Anticommuting sets for the transverse-field Ising model on an infinite decorated chain of three sites per cell

Each site has a spin ½ with Pauli matrices X, Y, Z, and a string is a product of these. H is the sum of h over all shifts of the site numbers by multiples of 3. Enclose the ground-state energy per cell, e₀, for
  (a) h = 2Z₁Z₂ − Z₁Z₃ − Z₁Z₄ − Z₂Z₃ + 2Z₃Z₄ − X₁ − 4X₂ − X₃
  (b) h = −2Z₁Z₂ − 3Z₁Z₃ − 2Z₁Z₄ − 2Z₂Z₃ − 2Z₃Z₄ − 3X₁ − 3X₂ − X₃
  (c) h = Z₁Z₂ − Z₁Z₃ − 3Z₁Z₄ + Z₂Z₃ − 3Z₃Z₄ − X₁ − X₂ − X₃

Bounds are rounded outwards (lower ones down, upper ones up). Percentages come from the rounded numbers as printed.

(a) Giving each term its own lowest eigenvalue, e₀ ≥ −13. After averaging the state over shifts, a string and its shifts have the same mean. These terms anticommute:
  Z₁Z₂ with X₁, X₂
  Z₁Z₃ with X₁, X₃
  Z₁Z₄ with X₁, X₄
  Z₂Z₃ with X₂, X₃
  Z₃Z₄ with X₃, X₄
A sum Σ aP of mutually anticommuting strings squares to Σ a², so it is at least −√(Σ a²). Splitting the terms into such groups,
  −X₁ − Z₁Z₃ ≥ −√(1 + 1) = −√2
  −4X₂ + 2Z₁Z₂ ≥ −√(16 + 4) = −2√5
  −X₃ + 2Z₃Z₄ ≥ −√(1 + 4) = −√5
  −Z₂Z₃ − Z₁Z₄ ≥ −2 (term by term)
and e₀ ≥ −2 − √2 − 3√5 ≥ −10.1225.

Putting a = ⟨P⟩ gives Σ⟨P⟩² ≤ 1 on any such set. These inequalities can be added with weights, even where the sets overlap. The weighted sets
  6 × {Z₁Z₂, X₂}
  2 × {Z₁Z₃, X₁}
  3 × {Z₂Z₃, X₂}
  2 × {Z₁Z₄, X₁}
  4 × {Z₃Z₄, X₃}
add up to 6⟨Z₁Z₂⟩² + 2⟨Z₁Z₃⟩² + 2⟨Z₁Z₄⟩² + 3⟨Z₂Z₃⟩² + 4⟨Z₃Z₄⟩² + 4⟨X₁⟩² + 9⟨X₂⟩² + 4⟨X₃⟩² ≤ 17. By Cauchy–Schwarz, with each squared coupling divided by its coefficient in that sum,
  ⟨h⟩² ≤ 17·(4/6 + 1/2 + 1/2 + 1/3 + 4/4 + 1/4 + 16/9 + 1/4) = 1615/18,
so e₀ ≥ −9.4722.

For an upper bound, take the state (unnormalized, with Z = 1 on ↑), repeated every three sites:
  |↑↑↑⟩ + |↑↑↓⟩ + 7|↑↓↑⟩ + 4|↑↓↓⟩ + |↓↑↑⟩ + |↓↑↓⟩ + 2|↓↓↑⟩ + |↓↓↓⟩ on sites 3, 4 and 5, with ⟨X₃⟩ = 20/37, ⟨Z₃⟩ = 30/37, ⟨X₄⟩ = 14/37, ⟨Z₄⟩ = −33/37, ⟨X₅⟩ = 32/37, ⟨Z₅⟩ = 18/37, ⟨Z₃Z₄⟩ = −30/37, ⟨Z₄Z₅⟩ = −18/37
A term's mean is the product of its parts' means in the blocks. This gives ⟨h⟩ = 2·(−18/37) − (−33/37)·(30/37) − (−33/37)·(−33/37) − (18/37)·(30/37) + 2·(−30/37) − 14/37 − 4·(32/37) − 20/37 ≤ −7.4397.

Hence −9.4722 ≤ e₀ ≤ −7.4397, a gap of 27% of the trial energy's depth below the spectrum's mean (at 0). A ring of 12 sites gives −7.515 (uncertified).

(b) Term by term, e₀ ≥ −18. Grouping the terms,
  −3X₁ − 3Z₁Z₃ ≥ −√(9 + 9) = −3√2
  −3X₂ − 2Z₁Z₂ ≥ −√(9 + 4) = −√13
  −X₃ − 2Z₂Z₃ ≥ −√(1 + 4) = −√5
  −2Z₁Z₄ − 2Z₃Z₄ ≥ −4 (term by term)
and e₀ ≥ −4 − 3√2 − √5 − √13 ≥ −14.0843.

The weighted sets
  2 × {Z₁Z₂, X₂}
  3 × {Z₁Z₃, X₁}
  2 × {Z₂Z₃, X₂}
  2 × {Z₁Z₄, X₁}
  2 × {Z₃Z₄, X₃}
add up to 2⟨Z₁Z₂⟩² + 3⟨Z₁Z₃⟩² + 2⟨Z₁Z₄⟩² + 2⟨Z₂Z₃⟩² + 2⟨Z₃Z₄⟩² + 5⟨X₁⟩² + 4⟨X₂⟩² + 2⟨X₃⟩² ≤ 11. By Cauchy–Schwarz,
  ⟨h⟩² ≤ 11·(4/2 + 9/3 + 4/2 + 4/2 + 4/2 + 9/5 + 9/4 + 1/2) = 3421/20,
so e₀ ≥ −13.0787.

For an upper bound, take these blocks side by side, repeated every three sites:
  |↑↓⟩ + |↓↑⟩ + 7|↓↓⟩ on sites 1 and 3, with ⟨X₁⟩ = ⟨X₃⟩ = 14/51, ⟨Z₁⟩ = ⟨Z₃⟩ = −49/51, ⟨Z₁Z₃⟩ = 47/51
  |↑⟩ + 3|↓⟩ on site 2, with ⟨X₂⟩ = 3/5, ⟨Z₂⟩ = −4/5
This gives ⟨h⟩ = −2·(−49/51)·(−4/5) − 3·(47/51) − 2·(−49/51)·(−49/51) − 2·(−4/5)·(−49/51) − 2·(−49/51)·(−49/51) − 3·(14/51) − 3·(3/5) − 14/51 ≤ −12.4296.

Hence −13.0787 ≤ e₀ ≤ −12.4296, a gap of 5.2% of the trial energy's depth below the spectrum's mean (at 0). A ring of 12 sites gives −12.507.

(c) Term by term, e₀ ≥ −12. Grouping the terms,
  −X₁ − 3Z₁Z₄ ≥ −√(1 + 9) = −√10
  −X₂ + Z₁Z₂ ≥ −√(1 + 1) = −√2
  −X₃ − 3Z₃Z₄ ≥ −√(1 + 9) = −√10
  −Z₁Z₃ + Z₂Z₃ ≥ −2 (term by term)
and e₀ ≥ −2 − √2 − 2√10 ≥ −9.7388.

The weighted sets
  1 × {Z₁Z₂, X₂}
  1 × {Z₁Z₃, X₁}
  1 × {Z₂Z₃, X₂}
  3 × {Z₁Z₄, X₁}
  3 × {Z₃Z₄, X₃}
add up to ⟨Z₁Z₂⟩² + ⟨Z₁Z₃⟩² + 3⟨Z₁Z₄⟩² + ⟨Z₂Z₃⟩² + 3⟨Z₃Z₄⟩² + 4⟨X₁⟩² + 2⟨X₂⟩² + 3⟨X₃⟩² ≤ 9. By Cauchy–Schwarz,
  ⟨h⟩² ≤ 9·(1 + 1 + 9/3 + 1 + 9/3 + 1/4 + 1/2 + 1/3) = 363/4,
so e₀ ≥ −11√3/2 ≥ −9.5263.

For an upper bound, take these blocks side by side, repeated every three sites:
  4|↑⟩ + |↓⟩ on site 2, with ⟨X₂⟩ = 8/17, ⟨Z₂⟩ = 15/17
  |↑↓⟩ + 7|↓↓⟩ on sites 3 and 4, with ⟨X₃⟩ = 7/25, ⟨Z₃⟩ = −24/25, ⟨X₄⟩ = 0, ⟨Z₄⟩ = −1, ⟨Z₃Z₄⟩ = 24/25
This gives ⟨h⟩ = (−1)·(15/17) − (−1)·(−24/25) − 3·(−1)·(−1) + (15/17)·(−24/25) − 3·(24/25) − 8/17 − 7/25 = −9.32.

Hence −9.5263 ≤ e₀ ≤ −9.32, a gap of 2.2% of the trial energy's depth below the spectrum's mean (at 0). A ring of 12 sites gives −9.384.